Sharing the kinetic energy among the terms of the potential r³ + r⁴

In the continuum in three dimensions, H = −∇² + V(r) (ħ = 1, mass ½), with V(r) = r³ + r⁴. Bound the lowest level E for ℓ = 0, ℓ = 2 and ℓ = 4 by splitting H into two one-term problems. Errors, in brackets, are relative to the kinetic energy.

Bounds are rounded outwards (lower ones down, upper ones up), and the scaled levels ε are rounded down. Errors come from the printed numbers.

Give each term a share x of T = −∇². The lowest level of a sum is at least the sum of the lowest levels, which by scaling are x^(3/5) ε for r³ and x^(2/3) ε for r⁴. Each ε is the level for coefficients of unit size. It depends on λ, where the centrifugal term is (λ² − ¼)/r². Validated node counts bound ε from below. The best shares make ⟨T⟩ equal in the pieces' own ground states. Next, λ²/r² can have its own shares y, so that a piece's kinetic part is proportional to x(−d²/dr² − 1/(4r²)) + yλ²/r², and its own λ is λ√(y/x). The best y make the pieces agree on ⟨1/r²⟩ too. Moments are uncertified, as is a piece's slack, which is its energy in the true state minus its lowest level. Errors are measured from the middle of the true level's interval.

For ℓ = 0, λ = 0.5, and the true level has 4.69659 < E < 4.69660, ⟨T⟩ ≈ 3.00 and ⟨1/r²⟩ ≈ 3.68. With ε = 3.45056 and 3.79967, equal shares give 2.2765 + 2.3936, or E ≥ 4.670 (0.89%), and ⟨T⟩ ≈ 2.73 and 3.19. Shares 0.396 and 0.604 give 1.97928 + 2.71500, or E ≥ 4.6942 (0.080%), with ⟨T⟩ ≈ 3.00 and 3.00, and ⟨1/r²⟩ ≈ 3.78 and 3.62. With both kinds of share:
term | x | y | own λ | ε | level | ⟨1/r²⟩ | share of slack
r³ | 0.39 | 0.417 | 0.51702 | 3.49499 | 1.98648 | 3.68 | 63%
r⁴ | 0.61 | 0.583 | 0.48881 | 3.76549 | 2.70837 | 3.68 | 37%
This sums to E ≥ 4.6948 (0.060%), so y removes 25% of the error. The radial function exp(−½(r/b)²) has ⟨H⟩ ≈ 1.5/b² + 2.25676b³ + 3.75b⁴. At b = 0.704 that is 3.02654 + 0.78741 + 0.92113, so E ≤ 4.736 (1.3%). The radial function exp(−½(r/b)^2.3) has ⟨H⟩ ≈ 1.87443/b² + 1.60458b³ + 2.32226b⁴. At b = 0.79 that is 3.00341 + 0.79112 + 0.90452, so E ≤ 4.6991 (0.084%).

For ℓ = 2, λ = 2.5, and the true level has 13.01270 < E < 13.01271, ⟨T⟩ ≈ 8.35 and ⟨1/r²⟩ ≈ 0.913. With ε = 9.14901 and 10.8424, equal shares give 6.036 + 6.830, or E ≥ 12.86 (1.8%), and ⟨T⟩ ≈ 7.24 and 9.11. Shares 0.351 and 0.649 give 4.88156 + 8.12747, or E ≥ 13.0090 (0.044%), with ⟨T⟩ ≈ 8.34 and 8.35, and ⟨1/r²⟩ ≈ 0.926 and 0.905. With both kinds of share:
term | x | y | own λ | ε | level | ⟨1/r²⟩
r³ | 0.33 | 0.362 | 2.6184 | 9.51094 | 4.89026 | 0.912
r⁴ | 0.67 | 0.638 | 2.4396 | 10.6063 | 8.12108 | 0.913
This sums to E ≥ 13.0113 (0.017%), so y removes 62% of the error. The radial function r² exp(−½(r/b)^2.4) has ⟨H⟩ ≈ 5.17802/b² + 4.00426b³ + 7.04768b⁴. At b = 0.787 that is 8.36015 + 1.95185 + 2.70362, so E ≤ 13.0157 (0.036%).

For ℓ = 4, λ = 4.5, and the true level has 22.77179 < E < 22.77180, ⟨T⟩ ≈ 14.7 and ⟨1/r²⟩ ≈ 0.574. With ε = 15.5358 and 19.3012, equal shares give 10.250 + 12.159, or E ≥ 22.40 (2.5%), and ⟨T⟩ ≈ 12.3 and 16.2. Shares 0.323 and 0.677 give 7.88597 + 14.88139, or E ≥ 22.7673 (0.031%), with ⟨T⟩ ≈ 14.6 and 14.7, and ⟨1/r²⟩ ≈ 0.580 and 0.571. With both kinds of share:
term | x | y | own λ | ε | level | ⟨1/r²⟩
r³ | 0.3 | 0.33 | 4.7196 | 16.2687 | 7.89997 | 0.574
r⁴ | 0.7 | 0.67 | 4.4025 | 18.8624 | 14.87062 | 0.574
This sums to E ≥ 22.7705 (0.0088%), so y removes 71% of the error. The radial function r⁴ exp(−½(r/b)^2.4) has ⟨H⟩ ≈ 8.680035/b² + 6.92646b³ + 14.14372b⁴. At b = 0.77 that is 14.63996 + 3.16216 + 4.97195, so E ≤ 22.7741 (0.016%).